Frustrating spins 5/2 on a square pyramid

All 5 sites have spin s = 5/2. H = Σ J Sᵢ·Sⱼ over 8 bonds:
J = 3 on 1–5, 4–5
J = 1 on 1–2, 3–4
J = x on 1–4, 2–3, 2–5, 3–5
As x rises from 0, bound the first point x* at which the ground state's total spin changes.

Bounds are rounded outwards (lower ones down, upper ones up), and the intercepts and slopes of the states' lines are rounded up. Percentages come from the printed bounds.

Write H = A + xB. For x ≤ 0, Lieb–Mattis applies to the sublattices {1,4} and {2,3,5}, of spins 2×5/2 = 5 and 3×5/2 = 15/2, so S = 5/2. Let E be the lowest energy with S = 5/2, and F that of the other 12 sectors. Certified diagonalization (<0.1 s) gives, at x = 0:
S | multiplets | energy ≥ | slope ⟨B⟩ ≤
1/2 | 45 | −55.082 | 9.480
3/2 | 84 | −56.886 | 15.964
5/2 | 111 | −58.672 | 23.606
7/2 | 120 | −55.914 | 22.515
9/2 | 115 | −52.340 | 20.965
11/2 | 100 | −47.906 | 18.831
The 7 sectors left out have energy ≥ −42.524.

Split B into solvable pieces, with S(…) summing spins:
  0.5 S(2,3,5)² ≥ 0.5×(1/2)×(3/2) = 0.375
  S₁·S₄ ≥ −(5/2)×(5/2 + 1) = −8.75
Subtract the squares' s(s+1) terms, 1.5×8.75 = 13.125. So B ≥ 0.375 − 8.75 − 13.125 = −21.5. By Weyl, F ≥ −56.886 − 21.5x while E's state at x = 0 gives E ≤ −58.671 + 23.606x, so x* ≥ 1.785/45.106 ≥ 0.0395.

E and F are concave, so they lie above their chords and below their states' lines ⟨A⟩ + x⟨B⟩. The spin holds while one of E's lines is under F's chords, and has changed once one of F's lines is under E's chords. A coarse scan first finds the spin changed at x = 0.5, so start there.
x = 0.5: E ≥ −49.047 with line −47.88 − 2.331x, and F ≥ −51.237 (S = 1/2) with line −52.075 + 1.678x.
  −58.671 + 23.606x minus F's chord is −1.785 at 0 and 4.369 at 0.5, so x* ≥ 0.5×1.785/6.154 ≥ 0.14.
  −52.075 + 1.678x minus E's chord is 6.597 at 0 and −2.189 at 0.5, so x* ≤ 0.5×6.597/8.786 ≤ 0.38.
x = 0.3: E ≥ −51.725 with line −58.477 + 22.512x, and F ≥ −52.388 (S = 1/2) with line −54.883 + 8.322x.
  −58.477 + 22.512x minus F's chord is −1.591 at 0 and 0.6646 at 0.3, so x* ≥ 0.3×1.591/2.2556 ≥ 0.211.
  S = 3/2's line from x = 0, −56.885 + 15.964x, minus E's chord is 1.787 at 0 and −0.3708 at 0.3, so x* ≤ 0.3×1.787/2.1578 ≤ 0.249.
x = 0.23: E ≥ −53.314 with line −58.578 + 22.891x, and F ≥ −53.299 (S = 3/2) with line −56.777 + 15.13x.
  [0, 0.23] is safe: at worst, at 0.23, −53.313 < −53.299.
  −58.578 + 22.891x minus F's chord is −0.01407 at 0.23 and 0.6773 at 0.3, so x* ≥ 0.23 + 0.07×0.01407/0.69137 ≥ 0.2314.
  −56.777 + 15.13x minus E's chord is 0.0169 at 0.23 and −0.513 at 0.3, so x* ≤ 0.23 + 0.07×0.0169/0.5299 ≤ 0.2323.
x = 0.2326: E ≥ −53.2545 with line −58.5759 + 22.8784x, and F ≥ −53.2589 (S = 3/2) with line −56.7747 + 15.1156x.
  −58.5759 + 22.8784x minus F's chord is −0.014868 at 0.23 and 0.00451584 at 0.2326, so x* ≥ 0.23 + 0.0026×0.014868/0.01938384 ≥ 0.2319.
  −56.7747 + 15.1156x minus E's chord is 0.015888 at 0.23 and −0.00431144 at 0.2326, so x* ≤ 0.23 + 0.0026×0.015888/0.02019944 ≤ 0.2321.

So 0.2319 ≤ x* ≤ 0.2321. The width is 0.086% of the lower end, and Weyl's bound reached 17% of that end. To first order in x, S = 3/2 would cross at (−56.886 + 58.672)/(23.606 − 15.964) ≈ 0.234. Classical spins start to cant near 0.239. Further diagonalization finds a ground state with S = 3/2 at x = 0.233; S = 1/2 at x = 0.5; S = 3/2 at x = 1, 1.5 and 2; S = 1/2 at x = 3, 5 and 10.